21 free fermions in a floor plan of eight rectangles

A B · C ·
D E F G H

The lettered columns are 2, 3, 1, 1 and 3 wide, and the rows, from the top, 1 and 1 high. Spinless fermions fill the lowest 21 levels λₙ of the continuum −∇² in their union, which has hard walls. Bound each level and the total energy. Which level is sin πx sin πy?

Bounds are rounded outwards (lower ones down, upper ones up). Gaps and percentages come from the printed bounds.

With area 16, the Li–Yau bound on the sum is 2π×21²/16 ≥ 173.1. Cutting the region into rectangles, and freeing each side that isn't entirely wall, lowers every level. A rectangle's levels are π² times the sum of (half-waves/length)² along x and y:

piece | size | hard on | levels/π²
ABDE | 5×2 | left, bottom, top | (1/10)² + (1/2)² = 13/50; (3/10)² + (1/2)² = 17/50; (1/2)² + (1/2)² = 1/2; (7/10)² + (1/2)² = 37/50; (1/10)² + 1 = 101/100; (9/10)² + (1/2)² = 53/50; (3/10)² + 1 = 109/100; (1/2)² + 1 = 5/4; (11/10)² + (1/2)² = 73/50; (7/10)² + 1 = 149/100; (9/10)² + 1 = 181/100; (13/10)² + (1/2)² = 97/50; (11/10)² + 1 = 221/100; too high: (1/10)² + (3/2)² = 113/50
C | 1×1 | left, right, top | 1 + (1/2)² = 5/4; too high: 1 + (3/2)² = 13/4
F | 1×1 | bottom, top | 0 + 1 = 1; 1 + 1 = 2; too high: 0 + 2² = 4
G | 1×1 | bottom | 0 + (1/2)² = 1/4; 1 + (1/2)² = 5/4; too high: 0 + (3/2)² = 9/4
H | 3×1 | right, bottom, top | (1/6)² + 1 = 37/36; (1/2)² + 1 = 5/4; (5/6)² + 1 = 61/36; too high: (7/6)² + 1 = 85/36

Hard partitions raise every level:

piece | size | levels/π²
ABDE | 5×2 | (1/5)² + (1/2)² = 29/100; (2/5)² + (1/2)² = 41/100; (3/5)² + (1/2)² = 61/100; (4/5)² + (1/2)² = 89/100; (1/5)² + 1 = 26/25; (2/5)² + 1 = 29/25; 1 + (1/2)² = 5/4; (3/5)² + 1 = 34/25; (4/5)² + 1 = 41/25; (6/5)² + (1/2)² = 169/100; 1 + 1 = 2; (7/5)² + (1/2)² = 221/100; (1/5)² + (3/2)² = 229/100; (2/5)² + (3/2)² = 241/100; (6/5)² + 1 = 61/25; too high: (3/5)² + (3/2)² = 261/100
C | 1×1 | 1 + 1 = 2; too high: 1 + 2² = 5
FGH | 5×1 | (1/5)² + 1 = 26/25; (2/5)² + 1 = 29/25; (3/5)² + 1 = 34/25; (4/5)² + 1 = 41/25; 1 + 1 = 2; (6/5)² + 1 = 61/25; too high: (7/5)² + 1 = 74/25

Crouzeix–Raviart levels μₙ on triangles of diameter at most h give 1/λₙ ≤ 1/μₙ + (0.1893h)² (Liu). This proves λ₂₃ ≥ 24.9, which lets the Lehmann–Goerisch method turn 22 piecewise polynomial Ritz functions into lower bounds. Level by level, there are four lower bounds and two upper ones:

n | ≥ cut | ≥ enclosing 10×2 box | ≥ Liu | ≥ Lehmann | ≤ Ritz | ≤ partitioned
1 | 2.46 | 2.56 | 2.84 | 2.8481 | 2.8482 | 2.87
2 | 2.56 | 2.86 | 3.96 | 3.9863 | 3.9864 | 4.05
3 | 3.35 | 3.35 | 5.82 | 5.8638 | 5.8639 | 6.03
4 | 4.93 | 4.04 | 7.84 | 7.9981 | 7.9983 | 8.79
5 | 7.30 | 4.93 | 8.37 | 8.4629 | 8.4631 | 10.27
6 | 9.86 | 6.02 | 10.11 | 10.2144 | 10.2146 | 10.27
7 | 9.96 | 7.30 | 10.62 | 10.7397 | 10.7399 | 11.45
8 | 10.14 | 8.78 | 10.92 | 11.0537 | 11.0539 | 11.45
9 | 10.46 | 9.96 | 11.52 | 11.6584 | 11.6586 | 12.34
10 | 10.75 | 10.26 | 12.65 | 12.8157 | 12.8159 | 13.43
11 | 12.33 | 10.46 | 13.13 | 13.3096 | 13.3097 | 13.43
12 | 12.33 | 10.75 | 13.77 | 13.9595 | 13.9597 | 16.19
13 | 12.33 | 11.44 | 15.54 | 15.7926 | 15.7929 | 16.19
14 | 12.33 | 12.33 | 16.14 | 16.3891 | 16.3895 | 16.68
15 | 14.40 | 12.33 | 16.41 | 16.6633 | 16.6637 | 19.74
16 | 14.70 | 13.42 | 17.88 | 18.1901 | 18.1908 | 19.74
17 | 16.72 | 14.40 | 19.40 | 19.7383 | 19.7395 | 19.74
18 | 17.86 | 14.70 | 20.52 | 20.9199 | 20.9221 | 21.82
19 | 19.14 | 16.18 | 21.92 | 22.3782 | 22.3832 | 22.61
20 | 19.73 | 16.67 | 22.14 | 22.6032 | 22.6102 | 23.79
21 | 21.81 | 17.86 | 23.26 | 23.7447 | 23.7553 | 24.09

Below, bracketing sums the cut and partitioned columns, and the finer Liu row and the last row sum theirs. The other rows are separate runs. Rows with a polynomial degree use Lehmann–Goerisch and Ritz, on meshes that are plain or graded towards the re-entrant corners. Liu's totals are compared with the last upper bound.

method | size | total ≥ | total ≤ | gap/upper | time
bracketing | 5 and 3 pieces | 245 | 305 | 20% | –
Liu, h = 0.53 | 534 edges | 232.8 | – | 20% | 0.1 s
Liu, h = 0.13 | 8904 edges | 284.7 | – | 1.6% | 1.7 s
degree 2 | 159 functions | no bound, as Ritz value 22 is 27.28 | 309.6 | – | 10 ms
degree 3 | 379 functions | 275 | 292 | 5.8% | 40 ms
degree 3, graded | 685 functions | 278 | 291 | 4.5% | 70 ms
degree 5, graded | 2841 functions | 289.329 | 289.360 | 0.011% | 0.3 s

The function sin πx sin πy vanishes on every grid line, so 2π² = 19.739… is an exact level. Only the enclosure of λ₁₇ contains it, so it is that level, and simple. It has 16 nodal domains, where Courant's theorem allows 17.